24 + 4 unequal charges on the sphere S² with the Gaussian core exp(−3r²)

28 classical particles lie on the unit sphere in ℝ³: 24 of kind A with charge q = 1 and 4 of kind B with charge q = 6. A pair at chord distance r has the energy qq′ times exp(−3r²). Enclose the lowest total energy E₀.

Bounds are rounded outwards (lower ones down, upper ones up). Unless stated otherwise, gaps come from the printed bounds.

With t = x·y = 1 − r²/2, two unit charges have f(t) = exp(6t − 6). The zonal polynomials of S² are P₁ = t, P₂ = (3t² − 1)/2, P₃ = (5t³ − 3t)/2, P₄ = (35t⁴ − 30t² + 3)/8, … By the addition theorem, Σ_ij z_i z_j P_k(t_ij) ≥ 0 for any weights z.

First take z = q. Then any h = Σ c_k P_k ≤ f with c₁, c₂, … ≥ 0 gives E₀ ≥ [2304c₀ − 168h(1)]/2, as Σq = 48 and Σq² = 168. That is the Delsarte–Yudin problem for M = 96/7 ≈ 13.714 equal particles. If their low multipoles vanished, a particle's partners would have Σ t^j = M⟨t^j⟩ − 1, with the uniform average ⟨t^j⟩, that is −1, 3.5714, −1, 1.7429, −1, 0.9592, … The best h of degree m touches f at the nodes t of their Gauss or Radau rule, with weights w, and proves 84 Σ w f. The table uses the unrounded t and w.
m | t (w) | f(t) | lower bound
1 | −0.079 (12.71) | 0.001546 | 1.6
2 | −1 (3.11), 0.220 (9.61) | 6.144×10⁻⁶, 0.009252 | 7.4
3 | −0.628 (6.06), 0.422 (6.65) | 5.738×10⁻⁵, 0.03113 | 17.4
4 | −1 (1.26), −0.405 (6.01), 0.494 (5.45) | 6.144×10⁻⁶, 0.0002183, 0.04799 | 22.0
5 | −0.866 (2.41), −0.286 (5.27), 0.515 (5.04) | 1.376×10⁻⁵, 0.0004467, 0.05442 | 23.2

A single h touches f at the same t for all pairs, whatever their charges. Instead give pairs of the kinds a and b their own h_ab = c_ab + Σ G_k[a, b] P_k ≤ f. If the matrices G_k are positive semidefinite, each multipole term T_k = ½ Σ_ij q_i q_j G_k[a_i, a_j] P_k(t_ij) is nonnegative, and E is a constant plus Σ_pairs qq′(f − h_ab) + Σ T_k. A certificate of degree 4, checked in interval arithmetic, is
h_AA = 0.05865 + 0.1745 P₁ + 0.1907 P₂ + 0.1513 P₃ + 0.0762 P₄
h_AB = 0.04615 + 0.1133 P₁ + 0.1154 P₂ + 0.0729 P₃ + 0.0246 P₄
h_BB = 0.0314 + 0.0736 P₁ + 0.0699 P₂ + 0.0357 P₃ + 0.008 P₄
The G_k pass an exact positivity test, with determinants 6.3×10⁻⁶, 1.3×10⁻⁵, 8.7×10⁻⁵, 4.4×10⁻⁶. The constant is qq′c_ab for each pair, less ½q² Σ_k G_k[a, a] for each particle:
E₀ ≥ 276 × 0.05865 + 576 × 0.04615 + 216 × 0.0314 − 12 × 0.5927 − 72 × 0.1872 = 28.9614.

Semidefinite programs give the best certificates. The middle columns are the dual optimum's nearest shell with at least 0.05 partners, as t (partners), and are uncertified.
degree | A around A | A around B | B around B | lower bound | seconds
1 | 0.006 (23) | −0.078 (24) | −0.162 (3) | 1.8 | 0.07
2 | 0.337 (18.05) | 0.218 (16.8) | 0.102 (2.69) | 8.6 | 0.1
4 | 0.686 (10.01) | 0.462 (8.5) | 0.314 (2.18) | 29.03 | 0.1
6 | 0.786 (6.84) | 0.496 (5.95) | 0.34 (2.67) | 34.34 | 0.2
9 | 0.843 (4.5) | 0.499 (5.15) | 0.362 (2.69) | 35.404 | 0.4
15 | 0.858 (3.71) | 0.499 (5.12) | 0.362 (2.69) | 35.423 | 0.8
24 | 0.858 (3.7) | 0.499 (5.13) | 0.362 (2.69) | 35.423 | 1.0

The best of 800 numerical descents (point group C2v) has its nearest pairs in these ranges (up to four in a row).
pairs | t (partners) | energy of all such pairs
A around A | 0.91 to 0.58 (6.67), 0.49 to 0.2 (5.67), 0.06 to −0.16 (3.83), −0.26 to −0.4 (2.5) | 24.307
A around B | 0.57 to 0.5 (5), 0.19 (1), 0.07 (1), −0.05 (1) | 7.700
B around B | 0.35 (2.5), −0.64 (0.5) | 3.662
So 35.423 ≤ E₀ ≤ 35.669. Relative to the upper bound, the gap is 35% with a single h of degree 5, and with matrices 95% at degree 1, 76% at 2, 19% at 4, 3.7% at 6, 0.74% at 9, 0.69% at 15 and 0.69% at 24.

From unrounded values, the last gap comes from f − h on AB pairs (35%), T₃ (13%), f − h on BB pairs (12%), T₈ (12%) and other terms, each no larger (28% in all). In the degree-24 certificate, the top eigenvectors of G₁, G₂, …, times the charges, weight a B 3.84, 3.46, 2.83, 1.78, 0.41, −1.06, −1.88, −0.99 times as much as an A, against the charge ratio 6.